The bottom of a frustrated band on an infinite decorated chain of four sites per cell

The operator cᵢ† puts a particle on site i. H is the sum of h over all shifts of the site numbers by multiples of 4. Enclose the lowest one-particle energy E₀ for
  (a) h = (2c₁†c₃ − 2c₁†c₄ − 2c₂†c₄ − 2c₃†c₄ + 2c₄†c₅ + 2c₄†c₇ + h.c.) − c₁†c₁ − c₂†c₂ + c₃†c₃ + c₄†c₄
  (b) h = (−2c₁†c₃ − c₁†c₄ − c₂†c₄ + 2c₃†c₄ + 2c₄†c₅ − c₄†c₇ + h.c.) + c₂†c₂ + 2c₃†c₃ + 2c₄†c₄
  (c) h = (2c₁†c₃ + c₁†c₄ + c₂†c₄ + 2c₃†c₄ − c₄†c₅ − c₄†c₇ + h.c.) + c₁†c₁ + c₂†c₂ + c₃†c₃ + c₄†c₄
  (d) h = (2c₁†c₃ + c₁†c₄ + c₂†c₄ + c₃†c₄ − 2c₄†c₅ − 2c₄†c₇ + h.c.) + 2c₁†c₁ + 2c₃†c₃ + 2c₄†c₄

Bounds are rounded outwards (lower ones down, upper ones up). Percentages come from the rounded numbers as printed.

(a) For amplitudes that gain a phase z = exp(ik) per cell, H becomes
  [−1, 0, 2, −2 + 2z⁻¹]
  [0, −1, 0, −2]
  [2, 0, 1, −2 + 2z⁻¹]
  [−2 + 2z, −2, −2 + 2z, 1]
Making every hopping negative can only lower E₀, as replacing ψ by |ψ| shows. The least ratio Hψ/ψ of any positive ψ is then a lower bound (Barta). With all hoppings negative and z = 1, (4, 2, 3, 4) goes to (−26, −10, −21, −28), so E₀ ≥ −7.

With the true signs, and x = cos k in [−1, 1], the leading minors of H + 5 are
  4
  16
  80
  192x + 208 ≥ 16, least at x = −1
The last is never negative and the others are positive, so by Sylvester's criterion E₀ ≥ −5. But det(H + 4.9) = 180.96x + 180.4201 is −0.5399 at x = −1, so a level lies below −4.9.

Hence −5 ≤ E₀ ≤ −4.9, a gap of 2.0% of the upper bound's depth below the spectrum's mean (at 0). Numerically (uncertified) E₀ ≈ −4.9035, so the lower bound has 97% of the slack.

(b) Now H(z) is
  [0, 0, −2, −1 + 2z⁻¹]
  [0, 1, 0, −1]
  [−2, 0, 2, 2 − z⁻¹]
  [−1 + 2z, −1, 2 − z, 2]
With all hoppings negative and z = 1, (9, 2, 7, 8) goes to (−38, −6, −28, −34), so E₀ ≥ −17/4 = −4.25.

With the true signs, the leading minors of H + 2.3 are
  2.3
  7.59
  19.437
  21.12x + 21.5891 ≥ 0.4691, least at x = −1
So E₀ ≥ −2.3. But det(H + 2.2) = 17.92x + 13.9856 is −3.9344 at x = −1, so a level lies below −2.2.

Hence −2.3 ≤ E₀ ≤ −2.2, a gap of 2.9% of the upper bound's depth below the spectrum's mean (at 5/4). Numerically E₀ ≈ −2.2903, so the upper bound has 90% of the slack.

(c) Now H(z) is
  [1, 0, 2, 1 − z⁻¹]
  [0, 1, 0, 1]
  [2, 0, 1, 2 − z⁻¹]
  [1 − z, 1, 2 − z, 1]
With all hoppings negative and z = 1, (4, 1, 5, 5) goes to (−16, −4, −18, −19), so E₀ ≥ −4.

With the true signs, the leading minors of H + 2.2 are
  3.2
  10.24
  19.968
  23.04x + 24.3776 ≥ 1.3376, least at x = −1
So E₀ ≥ −2.2. But det(H + 2.1) = 20.46x + 18.2321 is −2.2279 at x = −1, so a level lies below −2.1.

Hence −2.2 ≤ E₀ ≤ −2.1, a gap of 3.2% of the upper bound's depth below the spectrum's mean (at 1). Numerically E₀ ≈ −2.1651, so the upper bound has 65% of the slack.

(d) Now H(z) is
  [2, 0, 2, 1 − 2z⁻¹]
  [0, 0, 0, 1]
  [2, 0, 2, 1 − 2z⁻¹]
  [1 − 2z, 1, 1 − 2z, 2]
With all hoppings negative and z = 1, (6, 2, 6, 7) goes to (−21, −7, −21, −24), so E₀ ≥ −7/2 = −3.5.

With the true signs, the leading minors of H + 1.8 are
  3.8
  6.84
  18.792
  25.92x + 28.5696 ≥ 2.6496, least at x = −1
So E₀ ≥ −1.8. But det(H + 1.7) = 23.12x + 22.3601 is −0.7599 at x = −1, so a level lies below −1.7.

Hence −1.8 ≤ E₀ ≤ −1.7, a gap of 3.1% of the upper bound's depth below the spectrum's mean (at 3/2). Numerically E₀ ≈ −1.7244, so the lower bound has 76% of the slack.